A one-dimensional cluster ABC with contact forces

The real line holds one particle A of mass 1, one particle B of mass 9 and one particle C of mass 3. H = Σpᵢ²/2mᵢ + Σgᵢⱼδ(xᵢ − xⱼ) over three pairs (ħ = 1), where g(AB) = −3, g(AC) = 0 and g(BC) = −4. Is ABC stable, and where is the bottom E of its spectrum?

Decimal bounds, including those on the margin of stability, are rounded outwards (lower ones down, upper ones up). Percentages come from the printed bounds.

A pair of reduced mass μ has the cusp exp(−κ|x|), with κ = −μg: κ(AB) = 3 × 9/10 = 27/10, κ(AC) = 0 × 3/4 = 0 and κ(BC) = 4 × 9/4 = 9. So AB is bound at −½ × 27/10 × 3 = −81/20 and BC is bound at −½ × 9 × 4 = −18.

Hall–Post: the internal kinetic energy is the sum of the pairs' relative ones with weights (mᵢ + mⱼ)/13, and each weight divides that pair's energy. That gives E ≥ −(81/20)/(10/13) − 18/(12/13) = −4953/200 = −24.7650.

Barta: E is at least the least Hψ/ψ of any positive ψ. The product ψ of the three cusps cancels every δ, and decays in each gap at the rate a = Σκ of the pairs spanning it. With vᵢ = −∂ᵢ ln ψ/mᵢ, the three orderings up to reflection have
ordering | a | v | Hψ/ψ = −Σ½mv² | probability
ABC | 27/10, 9 | −27/10, −7/10, 3 | −729/200 − 441/200 − 27/2 = −387/20 | 1/2
ACB | 27/10, 117/10 | −27/10, −3, 13/10 | −729/200 − 27/2 − 1521/200 = −99/4 | 5/13
BAC | 117/10, 9 | −13/10, 27/10, 3 | −1521/200 − 729/200 − 27/2 = −99/4 | 3/26
The least value, in ACB and BAC, proves E ≥ −99/4 = −24.7500. The probabilities go as 1/Πa, and averaging gives E ≤ −441/20 = −22.0500.

The v need not be a gradient. Squaring ∂ᵢ + mᵢvᵢ proves E ≥ −max Σ½mv² whenever the separation speeds of two neighbours, before and after their exchange, add up to at least −2g: 6 for AB, 0 for AC and 8 for BC. The optimum rounds to this, with v reversed and negated in mirror images.
ordering | v | Σ½mv²
ABC | −2.93, −0.74, 3.2 | 22.11665
ACB | −2.59, −2.83, 1.23 | 22.17545
BAC | −1.23, 2.58, 2.82 | 22.06485
In ABC, for instance, AB has 2.19 + 3.81 = 6 with BAC and BC has 3.94 + 4.06 = 8 with ACB. Hence E ≥ −22.17545.

For an upper bound, let the rate in a gap depend freely on the two groups that it separates: a = 2.8 for A–BC, 11.4 for B–AC and 9.2 for C–AB.
ordering | probability, rounded to sum to 1 | v | Σ½mv² | contacts Σga
ABC | 0.4872 | −2.8, −32/45, 46/15 | 20.30 | −8.4 − 36.8 = −45.2
ACB | 0.3932 | −2.8, −43/15, 19/15 | 23.47 | −45.6
BAC | 0.1196 | −19/15, 2.2, 46/15 | 23.75 | −34.2
The unrounded entries give E ≤ −22.0825, and sums of 3, 8 and 24 such functions give −22.0928, −22.1029 and −22.1053 (0.45 s).

Against E ≤ −22.1053, relative gaps are 12% for Hall–Post, 12% for Barta and 0.13% for the unrounded v, whose bound is −22.1342 (7 ms). Uncertified, the optimum's multipliers (and the trial state) give probability 0.469 (0.480) to ABC, 0.407 (0.400) to ACB and 0.124 (0.120) to BAC, while ⟨δ⟩ is 2.75 (2.73) for AB, 2.10 (2.15) for AC and 9.01 (9.01) for BC.

Thresholds are −18 for A + BC, −81/20 for C + AB and 0 for B + AC. So ABC is stable, by at least 4.1053 and at most 4.1342, against A + BC.